A contact force in a linear-plus-cubic potential

(a) A particle on the line has H = −d²/dx² − (1/2)δ(x) + V with V = 2|x|³ + |x|/4 (ħ²/2m = 1). Enclose its lowest energy E₀.
(b) As in (a), with H = −d²/dx² − δ(x) + V.

Bounds are rounded outwards (lower ones down, upper ones up). Gaps and percentages come from the rounded numbers as printed.

(a) The ground state is even, so work on x > 0. The energy is ∫(ψ′² + Vψ²) − (1/4)ψ(0)². Completing the square with any W gives ∫((ψ′ + Wψ)² + Uψ²), with U = V + W′ − W², plus a boundary term. The boundary term is (W(0) − 1/4)ψ(0)², so W(0) = 1/4 gives E₀ ≥ inf U.

For W = 1/4, U = 2x³ + x/4 − 1/16, and
  U + 1/16 = 2x³ + x/4 ≥ 0
so E₀ ≥ −1/16 > −0.063.

With W = 1/4 + ax, inf U is largest near a = 1.17. For W = 1/4 + 5x/4, U = 2x³ + x/4 + 5/4 − (25x²/16 + 5x/8 + 1/16), and
  U − 423/512 = 2x³ − 25x²/16 − 3x/8 + 185/512 = (x − 5/8)²(2x + 37/40) + x²/80 ≥ 0
so E₀ ≥ 423/512 > 0.826.

Upper bound. In this form of the energy a trial state needs no condition at 0. Take ψ = (1 + 3x)φ with φ = e^(−5x/2), so that ψ′/φ = 1/2 − 15x/2. Averaging over the normalized φ², ⟨xⁿ⁺¹⟩/⟨xⁿ⟩ = (n + 1)/5, so ⟨x⟩ = 1/5, ⟨x²⟩ = 2/25, ⟨x³⟩ = 6/125, ⟨x⁴⟩ = 24/625 and ⟨x⁵⟩ = 24/625. Then
  norm = ⟨9x² + 6x + 1⟩ = 18/25 + 6/5 + 1 = 73/25
  kinetic = ⟨225x²/4 − 15x/2 + 1/4⟩ = 9/2 − 3/2 + 1/4 = 13/4
  potential = ⟨18x⁵ + 12x⁴ + 17x³/4 + 3x²/2 + x/4⟩ = 432/625 + 288/625 + 51/250 + 3/25 + 1/20 = 763/500
Also ψ(0)²/∫φ² = 5, so E₀ ≤ (13/4 + 763/500 − 5/4)/(73/25) = 1763/1460 < 1.208.

Take ψ = (1 + 3x + 7x²)φ with φ = e^(−7x/2), so that ψ′/φ = −49x²/2 + 7x/2 − 1/2. Averaging over the normalized φ², ⟨xⁿ⁺¹⟩/⟨xⁿ⟩ = (n + 1)/7, so ⟨x⟩ = 1/7, ⟨x²⟩ = 2/49, ⟨x³⟩ = 6/343, ⟨x⁴⟩ = 24/2401, ⟨x⁵⟩ = 120/16807, ⟨x⁶⟩ = 720/117649 and ⟨x⁷⟩ = 720/117649. Then
  norm = ⟨49x⁴ + 42x³ + 23x² + 6x + 1⟩ = 24/49 + 36/49 + 46/49 + 6/7 + 1 = 197/49
  kinetic = ⟨2401x⁴/4 − 343x³/2 + 147x²/4 − 7x/2 + 1/4⟩ = 6 − 3 + 3/2 − 1/2 + 1/4 = 17/4
  potential = ⟨98x⁷ + 84x⁶ + 233x⁵/4 + 45x⁴/2 + 31x³/4 + 3x²/2 + x/4⟩ = 1440/2401 + 8640/16807 + 6990/16807 + 540/2401 + 93/686 + 3/49 + 1/28 = 133591/67228
Also ψ(0)²/∫φ² = 7, so E₀ ≤ (17/4 + 133591/67228 − 7/4)/(197/49) < 1.117.

So 0.826 ≤ E₀ ≤ 1.117, a gap of 26% of the height above the sum of min V and the bare contact level (1.14). Numerically (uncertified) E₀ ≈ 1.0801. On the same scale the lower bounds −0.063 and 0.826 miss it by 100% and 22%, and the upper bounds 1.208 and 1.117 by 11% and 3.2%.

(b) The energy is ∫(ψ′² + Vψ²) − (1/2)ψ(0)². The boundary term is (W(0) − 1/2)ψ(0)², so W(0) = 1/2 gives E₀ ≥ inf U.

For W = 1/2, U = 2x³ + x/4 − 1/4, and
  U + 1/4 = 2x³ + x/4 ≥ 0
so E₀ ≥ −1/4 = −0.25.

With W = 1/2 + ax, inf U is largest near a = 0.933. For W = 1/2 + x, U = 2x³ + x/4 + 1 − (x² + x + 1/4), and
  U − 1/3 = 2x³ − x² − 3x/4 + 5/12 = 2x(x − 1/2)² + (x − 5/8)² + 5/192 ≥ 0
so E₀ ≥ 1/3 > 0.333.

Upper bound. Take ψ = (1 + 5x/2)φ with φ = e^(−5x/2), so that ψ′/φ = −25x/4. Averaging over the normalized φ², ⟨xⁿ⁺¹⟩/⟨xⁿ⟩ = (n + 1)/5, so ⟨x⟩ = 1/5, ⟨x²⟩ = 2/25, ⟨x³⟩ = 6/125, ⟨x⁴⟩ = 24/625 and ⟨x⁵⟩ = 24/625. Then
  norm = ⟨25x²/4 + 5x + 1⟩ = 1/2 + 1 + 1 = 5/2
  kinetic = ⟨625x²/16⟩ = 25/8
  potential = ⟨25x⁵/2 + 10x⁴ + 57x³/16 + 5x²/4 + x/4⟩ = 12/25 + 48/125 + 171/1000 + 1/10 + 1/20 = 237/200
Also ψ(0)²/∫φ² = 5, so E₀ ≤ (25/8 + 237/200 − 5/2)/(5/2) = 181/250 = 0.724.

So 0.333 ≤ E₀ ≤ 0.724, a gap of 44% of the height above the sum of min V and the bare contact level (0.887). Numerically (uncertified) E₀ ≈ 0.6367. On the same scale the lower bounds −0.250 and 0.333 miss it by 100% and 34%, and the upper by 9.8%.